Effective mass along ∇y from the ground state's density, in an oblique lattice with plane group p2

In the infinite continuum, H = −∇² + (∇²√ρ)/√ρ has ground state √ρ, where

ρ = 1 − 0.3 C₁ − 0.3 C₂
C₁ = cos x
C₂ = cos y

The coordinates are the phases of the reciprocal basis vectors, in which ∇² = ∂x² + 0.5∂x∂y + 1.25∂y². For small k along ∇y the lowest band is φ|k|². Bound φ = m/m*, which is also a mean-field condensate's superfluid fraction at this density.

Bounds are rounded outwards (lower ones down, upper ones up). Percentages come from the printed numbers.

For periodic u, the state √ρ exp(iκ(y + u)) has energy κ²J, where J = ⟨ρ|∇(y + u)|²⟩ is a mean over the cell. The best u is exact to order κ², so φ = min J/1.25. Term by term, 0.4 ≤ ρ ≤ 1.6, so φ ≥ 0.4. By Cauchy–Schwarz, any conserved current also gives a lower bound. A uniform one gives φ ≥ 1/⟨1/ρ⟩ ≥ 0.89. At fixed y, ρ averages to 1 − 0.3 cos y, so the best u(y) gives the harmonic mean of that, φ ≤ 0.954.

Any u has a residual r = ∇·ρ∇(y + u), and correcting it would lower J by exactly ⟨r (−∇·ρ∇)⁻¹ r⟩. Replacing ρ there by its extremes puts the minimum between J − R/0.4 and J − R/1.6, where R = ⟨r (−∇²)⁻¹ r⟩. These six waves are needed, with −∇²f = tf:

wave | t | mean square
f₁ = sin x | 1 | 1/2
f₂ = sin y | 1.25 | 1/2
f₃ = sin(x − y) | 1.75 | 1/2
f₄ = sin(x + y) | 2.75 | 1/2
f₅ = sin 2x | 4 | 1/2
f₆ = sin 2y | 5 | 1/2

∇y·∇C₁ = −0.25 f₁ and ∇y·∇C₂ = −1.25 f₂. So u = 0 has r = 0.075 f₁ + 0.375 f₂ and R = 0.075²×(1/2)/1 + 0.375²×(1/2)/1.25 ≈ 0.05906, giving 0.881 ≤ φ ≤ 0.971, which gains nothing from below. Next vary u in f₁ and f₂.

−∇·(C₁∇f₁) = f₅
−∇·(C₂∇f₁) = (3/8) f₃ + (5/8) f₄
−∇·(C₁∇f₂) = −(1/2) f₃ + (3/4) f₄
−∇·(C₂∇f₂) = (5/4) f₆

With coefficients c₁ and c₂, J = 1.25 − 0.075 c₁ − 0.375 c₂ + 0.5 c₁² + 0.625 c₂². Near its minimum, u = 0.07 f₁ + 0.3 f₂ has J ≈ 1.19095 and
r = 0.005 f₁ − 0.037125 f₃ + 0.080625 f₄ + 0.021 f₅ + 0.1125 f₆.
Then R ≈ 0.002909 (its largest parts being 44% from f₆, 41% from f₄ and 14% from f₃), so 0.9469 ≤ φ ≤ 0.9514. The best u has the symmetry of ∇y·∇ρ, and all such waves up to a cutoff give:

symmetrized waves in u | J/1.25 ≤ | φ ≥ | φ ≤ | width/(1 − φ) | time
2 with t ≤ 1.25 | 0.9528 | 0.9469 | 0.9513 | 8.8% | 0.7 ms
5 with t ≤ 4 | 0.9514 | 0.9485 | 0.9507 | 4.4% | 0.6 ms
11 with t ≤ 7 | 0.950102 | 0.949999 | 0.950077 | 0.16% | 5 ms
25 with t ≤ 17 | 0.9500518 | 0.9500471 | 0.9500507 | 0.0072% | 0.8 ms
56 with t ≤ 38.25 | 0.95004935 | 0.95004933 | 0.95004935 | 4.0×10⁻⁵% | 0.9 ms

So 1.05257690 ≤ m*/m ≤ 1.05257693. Second order in ρ − 1 gives 1 − 0.05906/1.25, which is provably too high, by about 5.4% of 1 − φ. Along ∇x, φ lies in [0.9503, 0.9504], so that direction is lighter.

Changing the modulation gives:

ρ | second order | certified φ
1 − 0.15 C₁ − 0.15 C₂ | 0.9882 | [0.9880, 0.9881]
1 − 0.3 C₂ | 0.9550 | [0.9539, 0.9540]
1 − 0.3 C₁ | 0.9978 | [0.9976, 0.9977]